CH₃ torsion in 1-bromo-1-fluoroethane: the A–E splitting

The CH₃ group of 1-bromo-1-fluoroethane (SMILES CC(F)Br) turns about its C–C bond. In cm⁻¹, on 2π-periodic functions,

H = −5.35 d²/dφ² + V, V = 1389(1 − cos 3φ)/2 + 3(1 − cos 6φ)/2.

V was fitted to MP2/def2-TZVPP energies along a relaxed scan, and F = 5.35 comes from the reduced moment of inertia; the rounded numbers define H.

H mixes the waves exp(imφ) only within a class of m modulo 3. Let E_A and E_E be the lowest levels for m ≡ 0 and m ≡ 1, and bound δ = E_E − E_A. All claims are about this model, not about experiment.

Bounds, including derived ones, are rounded outwards (lower ones down, upper ones up). Widths, ratios and the difference of two Ritz values come from the printed numbers.

With c = cos 3φ, V = 697.5 − 694.5c − 3c² ≥ 0. The positive function exp(bc) has local energy Hψ/ψ = V + 48.15(bc − b²(1 − c²)). At b = 2.57 that is 379.4741 − 570.7545c + 315.0259c², least at c = 0.906, so by Barta's inequality both levels are at least 120.95.

In plane waves the diagonal is 5.35m² + 696, and m is coupled to m ± 3 by −347.25 and to m ± 6 by −0.75. For E_E keep the 7 waves m = −8, −5, −2, 1, 4, 7, 10, whose diagonal entries are 1038.4, 829.75, 717.4, 701.35, 781.6, 958.15, 1231. The lowest eigenvector of this block is about (0.128, 0.335, 0.546, 0.589, 0.423, 0.205, 0.065), and gives E_E ≤ 129.15.

Since V ≥ 0 and E_E ≤ 129.2, on the omitted waves H − E_E is at least the diagonal matrix 5.35m² − 129.2, which is 518.15 at m = −11, 774.95 at m = 13, 919.4 at m = −14 and 1240.4 at m = 16, and larger beyond. Eliminating them (a Schur complement) therefore takes at most Σₘ H_am H_mb/(5.35m² − 129.2) from the block, as a matrix in a and b. The corners lose 347.25²/518.15 + 0.75²/919.4 = 232.72 at m = −8 and 347.25²/774.95 + 0.75²/1240.4 = 155.60 at m = 10; the off-diagonal entries beside them lose 0.503 and 0.336, and the diagonal loses 0.00109 at m = −5 and 0.000726 at m = 7. With 122.85 subtracted from its diagonal, the lowered block has the positive pivots 682.8, 529.8, 366.4, 248.5, 171.5, 128.0, 0.73. So E_E ≥ 122.85.

Keeping more waves of least |m| in each class gives (fewer than 3 do not bound δ, and are left out):

waves | E_A | E_E | δ | width/final δ | time
3 | ≤ 228.1 | ≤ 232.5 | no bound | – | 3 ms
5 | [63, 144] | [−23, 147] | [−167, 84] | 2.0×10⁸ | 20 ms
7 | [124.41, 128.57] | [122.85, 129.15] | [−6, 5] | 8700000 | 30 ms
9 | [126.63, 126.82] | [126.57, 126.88] | [−0.25, 0.25] | 400000 | 50 ms
11 | [126.7035, 126.7087] | [126.7020, 126.7116] | [−0.007, 0.009] | 13000 | 70 ms
13 | [126.705095, 126.705186] | [126.70507, 126.70527] | [−0.00012, 0.00018] | 240 | 90 ms
15 | [126.7051164, 126.7051176] | [126.7051174, 126.7051200] | [−0.2×10⁻⁶, 3.6×10⁻⁶] | 3.0 | 100 ms
17 | [126.7051166805, 126.7051166883] | [126.705117936, 126.705117958] | [1.247×10⁻⁶, 1.278×10⁻⁶] | 0.025 | 200 ms
19 | [126.705116681753, 126.705116681794] | [126.70511793949, 126.70511793962] | [1.25769×10⁻⁶, 1.25787×10⁻⁶] | 0.00014 | 200 ms
21 | [126.705116681758, 126.705116681759] | [126.705117939508, 126.705117939509] | [1.257749×10⁻⁶, 1.257751×10⁻⁶] | 1.6×10⁻⁶ | 200 ms

With 3 waves the omitted floor, 192.6 at |m| = 6, is not above the rounded upper bound 228.1, so E_A has no Schur bound. Barta's bound misses E_A by 5.8, or 4600000 times δ, and the Schur bound overtakes it with 7 waves. The two levels' brackets separate with 17 waves. The difference of two Ritz values is no bound: with 13 waves it is 8.4×10⁻⁵. For 1-bromo-1-fluoroethane the splitting is 37.706 to 37.707 kHz, 2.35×10⁻⁷ of the free rotor's value 5.35 cm⁻¹.

Changing one thing at a time:

change | waves | E_A | δ | lower end/1.257749×10⁻⁶
CD₃ (F = 2.75) | 27 | [91.493, 91.494] | [2.208×10⁻¹⁰, 2.209×10⁻¹⁰] | 0.000176
CT₃ (F = 1.88) | 31 | [75.882, 75.883] | [3.762×10⁻¹³, 3.763×10⁻¹³] | 2.99×10⁻⁷
cos 6φ term dropped | 21 | [126.22, 126.23] | [1.28491×10⁻⁶, 1.28492×10⁻⁶] | 1.02
coefficient 1389 lowered to 1200 | 19 | [117.61, 117.62] | [5.105×10⁻⁶, 5.106×10⁻⁶] | 4.06
coefficient 1389 raised to 1600 | 21 | [136.15, 136.16] | [2.909×10⁻⁷, 2.910×10⁻⁷] | 0.231

Without the term in cos 6φ H is Mathieu's operator with q = 1389/48.15 ≈ 28.8474. The deep-well formula 288.9·√(2/π)·q^(3/4)·exp(−4√q) gives 1.341×10⁻⁶, which is 1.04 times the certified 1.28491×10⁻⁶.

Gaps and ratios use the printed bounds unless stated. Intermediate decimals and uncertified values are each rounded from full precision. The final splitting is the row with 21 waves.